A sum of squares for a compass model in a field on an infinite chain with third-neighbour bonds

Each site has a spin ½ with Pauli matrices X, Y, Z, and a string is a product of these. H is the sum of h over all shifts of the site numbers. Enclose the ground-state energy per site, e₀, for
  (a) h = −X₁X₂ − 2Z₁Z₄ − 2X₁
  (b) h = Z₁Z₂ + 2X₁X₄ − X₁
  (c) h = −3X₁X₂ − Z₁Z₄ − Z₁

Bounds are rounded outwards (lower ones down, upper ones up). Unless stated otherwise, percentages come from the rounded numbers as printed.

(a) Giving each term its own lowest eigenvalue, e₀ ≥ −5. The aim is to write the energy as a constant plus squares A†A, whose means cannot be negative. H is unchanged by shifts. Average the ground state over them, and write ≃ between operators that then have equal means. In A†A, two strings with real coefficients leave a cross term only if they commute, and a relative factor i reverses that. Take
  A₁ = 4 − 5X₁X₂ − 2Z₂Z₅ − 2iY₁X₂Z₄
    A₁†A₁ = 49 − 40X₁X₂ − 16Z₂Z₅ − 20Z₁Z₄ − 8Y₁Y₂Z₄Z₅ ≃ 49 − 40X₁X₂ − 36Z₁Z₄ − 8Y₁Y₂Z₄Z₅
  A₂ = 11 − 6Z₁Z₄ − 10X₄ − 2iY₂Z₅ + 2iX₁Y₂Z₅
    A₂†A₂ = 265 − 132Z₁Z₄ − 220X₄ + 24Y₁Y₂Z₄Z₅ − 8X₁ ≃ 265 − 132Z₁Z₄ − 228X₁ + 24Y₁Y₂Z₄Z₅
Let W = 3A₁†A₁ + A₂†A₂, and compare it with the energy term by term:
operator | coefficient in W | in 120h
X₁X₂ | 3·(−40) = −120 | −120
Z₁Z₄ | 3·(−36) − 132 = −240 | −240
X₁ | −228 | −240
Y₁Y₂Z₄Z₅ | 3·(−8) + 24 = 0 | 0
1 | 3·49 + 265 = 412 | 0
So 120h ≃ W − 412 − 12X₁. As ⟨W⟩ ≥ 0 and no string's mean exceeds 1 in size, e₀ ≥ (−412 − 12)/120 = −53/15 ≥ −3.5334.

For an upper bound, start from the state with X₁ = X₂ = 1, repeated every two sites. With c = cos θ and s = sin θ, U = exp(iθG/2) has U†PU = cP + i·sPG if P anticommutes with G. Apply U, with all its repeats, in turn for
  G = Z₁Y₄, c₁ = 24/25, s₁ = 7/25
  G = Y₂Z₅, c₂ = 40/41, s₂ = 9/41
Only products of the fixed strings have nonzero means in the starting state, so ⟨X₁X₂⟩ = ⟨X₂X₃⟩ = c₁²c₂² = 36864/42025, ⟨Z₁Z₄⟩ = s₁c₂ = 56/205, ⟨X₁⟩ = ⟨X₂⟩ = c₁c₂ = 192/205, ⟨Z₂Z₅⟩ = c₁s₂ = 216/1025. The terms of h and of its shift by 1 give e₀ ≤ [−36864/42025 − 2·(56/205) − 2·(192/205) − 36864/42025 − 2·(216/1025) − 2·(192/205)]/2 ≤ −3.2342.

Hence −3.5334 ≤ e₀ ≤ −3.2342, a gap of 9.3% of the trial energy's depth below the spectrum's mean (at 0). A ring of 12 sites gives −3.280 (uncertified). Of the unrounded lower bound's slack in that ring, in shares rounded to add up, the squares in turn hold 44%, 52%, and the leftover terms 4%.

(b) Term by term, e₀ ≥ −4. Average as before. Take
  A₁ = 9 + 10X₁X₄ − 2X₁ − 2X₄ − 3iX₁Z₃Y₄ − 3iZ₁Y₂X₅
    A₁†A₁ = 207 + 188X₁X₄ − 76X₁ − 76X₄ + 60Z₃Z₄ − 60Y₁Y₂X₄X₅ + 12Y₁Y₂X₅ − 12X₁Z₃Z₄ ≃ 207 + 188X₁X₄ − 152X₁ + 60Z₁Z₂ − 60Y₁Y₂X₄X₅ + 12Y₁Y₂X₅ − 12X₁Z₃Z₄
  A₂ = 7 + 8Z₁Z₂ + 6X₂X₅ − iY₁Z₂ − iZ₄Y₅ + 5iY₁Z₂X₄
    A₂†A₂ = 176 + 112Z₁Z₂ + 84X₂X₅ − 16X₁ + 80X₁X₄ − 12Y₁Y₂X₅ + 12X₂Z₄Z₅ + 60Y₁Y₂X₄X₅ + 2Y₁Z₂Z₄Y₅ − 10X₄ ≃ 176 + 112Z₁Z₂ + 164X₁X₄ − 26X₁ − 12Y₁Y₂X₅ + 12X₁Z₃Z₄ + 60Y₁Y₂X₄X₅ + 2Y₁Z₂Z₄Y₅
Let W = A₁†A₁ + A₂†A₂:
operator | in W | in 180h
Z₁Z₂ | 60 + 112 = 172 | 180
X₁X₄ | 188 + 164 = 352 | 360
X₁ | −152 − 26 = −178 | −180
Y₁Y₂X₄X₅ | −60 + 60 = 0 | 0
Y₁Y₂X₅ | 12 − 12 = 0 | 0
X₁Z₃Z₄ | −12 + 12 = 0 | 0
Y₁Z₂Z₄Y₅ | 2 | 0
1 | 207 + 176 = 383 | 0
So 180h ≃ W − 383 + 8Z₁Z₂ + 8X₁X₄ − 2X₁ − 2Y₁Z₂Z₄Y₅. Thus e₀ ≥ (−383 − 8 − 8 − 2 − 2)/180 = −403/180 ≥ −2.2389.

For an upper bound, take the uniform mixture with X₁X₄ = X₂X₅ = −1, repeated every two sites. Only products of the fixed strings have nonzero means, so ⟨Z₁Z₂⟩ = ⟨X₁⟩ = ⟨Z₂Z₃⟩ = ⟨X₂⟩ = 0. The terms of h and of its shift by 1 give e₀ ≤ [2·(−1) + 2·(−1)]/2 = −2.

Hence −2.2389 ≤ e₀ ≤ −2, a gap of 12% of the trial energy's depth below the spectrum's mean (at 0). A ring of 12 sites gives −2.068. The squares hold 32%, 32%, and the leftover terms 36%.

(c) Term by term, e₀ ≥ −5. Average as before. Take
  A₁ = 15 − 6X₁X₂ − 6X₂X₃ − 4Z₂Z₅ − 4Z₂ − iY₃X₄ − 2X₂X₄
    A₁†A₁ = 334 − 180X₁X₂ − 180X₂X₃ − 120Z₂Z₅ − 120Z₂ − 60X₂X₄ + 72X₁X₃ + 24X₁X₄ − 12X₂Z₃X₄ + 24X₃X₄ + 32Z₅ ≃ 334 − 336X₁X₂ − 120Z₁Z₄ − 88Z₁ + 12X₁X₃ + 24X₁X₄ − 12X₁Z₂X₃
  A₂ = 2X₂X₃ − iX₁Y₂ + 2iY₂X₃ − 2X₃X₅
    A₂†A₂ = 13 + 4X₁Z₂X₃ − 8Z₂ − 8X₂X₅ − 4X₁X₃ ≃ 13 + 4X₁Z₂X₃ − 8Z₁ − 8X₁X₄ − 4X₁X₃
Let W = A₁†A₁ + 3A₂†A₂:
operator | in W | in 120h
X₁X₂ | −336 | −360
Z₁Z₄ | −120 | −120
Z₁ | −88 + 3·(−8) = −112 | −120
X₁X₃ | 12 + 3·(−4) = 0 | 0
X₁X₄ | 24 + 3·(−8) = 0 | 0
X₁Z₂X₃ | −12 + 3·4 = 0 | 0
1 | 334 + 3·13 = 373 | 0
So 120h ≃ W − 373 − 24X₁X₂ − 8Z₁. Thus e₀ ≥ (−373 − 24 − 8)/120 = −27/8 = −3.375.

For an upper bound, take these blocks side by side (unnormalized, with Z = 1 on ↑), repeated every two sites:
  4|↑⟩ + 3|↓⟩ on site 1, with ⟨X₁⟩ = 24/25, ⟨Z₁⟩ = 7/25
  4|↑⟩ + 3|↓⟩ on site 2, with ⟨X₂⟩ = 24/25, ⟨Z₂⟩ = 7/25
A term's mean is the product of its parts' means in the blocks. The terms of h and of its shift by 1 give e₀ ≤ [−3·(24/25)·(24/25) − (7/25)·(7/25) − 7/25 − 3·(24/25)·(24/25) − (7/25)·(7/25) − 7/25]/2 = −3.1232.

Hence −3.375 ≤ e₀ ≤ −3.1232, a gap of 8.1% of the trial energy's depth below the spectrum's mean (at 0). A ring of 12 sites gives −3.167. The squares hold 60%, 9%, and the leftover terms 31%.